Temple and Schur bounds for Cu₃Fe as a triangle with a dangling site

Sites 1, 2, 3 are Cu²⁺ (s = 1/2); site 4 is Fe³⁺ (s = 5/2). H = Σ J Sᵢ·Sⱼ over 4 bonds (model values, cm⁻¹):
J = 40 on 1–2, 1–3, 3–4
J = −20 on 2–3
Bound E(S), the lowest energy of total spin S, and find the ground state's spin.

Bounds are rounded outwards (lower ones down, upper ones up), and the squared elements w and the terms of Schur's sum are rounded up. Errors and differences come from the printed numbers.

With S(…) summing spins, H is H₀ = 40 S(1,4)·S₃ plus V = 40 S₁·S₂ − 20 S₂·S₃. If S(1,4) and S(1,3,4) have spins a and b, H₀ has Kambe's levels ε = −20 a(a+1) + 20 b(b+1) − 15. Piece by piece,
  40 S₁·S₂ ≥ −40×(1/2)×(1/2 + 1) = −30
  −20 S₂·S₃ ≥ −20×(1/2)×(1/2) = −5
So V ≥ −30 − 5 = −35.

By Weyl, a sector's nth level is at least its nth ε − 35; ρ is this bound for n = 2. Its first Kambe state has ⟨H⟩ = η ≥ E, where each bond of V adds J × projection factors × the dot product of the groups it joins. V's squared elements w to other states follow from 6j symbols, and only nonzero ones are listed. Temple gives E ≥ η − Σw/(ρ − η) if η < ρ. The Schur complement gives E ≥ L if L < ρ and Σ w/(ε − 35 − L) ≤ η − L.

S = 2, 3 multiplets: (a, b) = (3, 5/2) at ε = −80, (2, 3/2) at −60, (2, 5/2) at 40.
  η = −80 + 40×(4/21)×(−7/4) − 20×(−1/7)×(−7/4) = −295/3, between −98.334 and −98.333, and ρ = −95.
  To (2, 3/2) at −60: w = 40²×7/30 < 373.4
  To (2, 5/2) at 40: w = 40²×7/720 < 15.56
  Temple: E ≥ −98.334 − 388.96/3.333 ≥ −215.04, worse than Weyl's −115.
  Schur: L = −116.14 works, as 373.4/21.14 + 15.56/121.14 ≤ 17.664 + 0.129 = 17.793 ≤ 17.806. Weyl's −115 is better.

S = 3, 3 multiplets: (a, b) = (3, 5/2) at ε = −80, (2, 5/2) at 40, (3, 7/2) at 60.
  η = −80 + 40×(4/21)×(5/4) − 20×(−1/7)×(5/4) = −1405/21, between −66.905 and −66.904, and ρ = 5.
  To (2, 5/2) at 40: w = 40²×5/1008 < 7.937
  To (3, 7/2) at 60: w = (40 + 6×20)²×1/147 < 174.2
  Temple: E ≥ −66.905 − 182.137/71.904 ≥ −69.44.
  Schur: L = −68.87 works, as 7.937/73.87 + 174.2/93.87 ≤ 0.108 + 1.856 = 1.964 ≤ 1.965.

S = 1, 1 multiplet: (a, b) = (2, 3/2) at ε = −60.
  η = −60 + 40×(−1/5)×(−5/4) − 20×(−1/5)×(−5/4) = −55, which is E.

Diagonalization certifies −106.8536 ≤ E(2) ≤ −106.8535. Errors from that upper end, relative to η − E ≈ −98.333 + 106.8535 = 8.5205, with Schur and Ritz keeping the lowest Kambe states exactly:
  Weyl: ≥ −115 (95.6%)
  Temple: ≥ −215.04 (1270%)
  1 state: ≥ −116.14 (109%), ≤ −98.333 (100%)
  2 states: ≥ −106.8563 (0.033%), ≤ −106.8476 (0.069%)
Second-order perturbation theory, −98.333 − 373.4/20 − 15.56/120 ≈ −117.13, is too low by 121% of η − E.

For other spins Weyl gives E(4) ≥ 25 from (3, 7/2). So S = 2 is lowest, by between −68.87 + 106.8535 = 37.9835 and −66.904 + 106.8536 = 39.9496 cm⁻¹.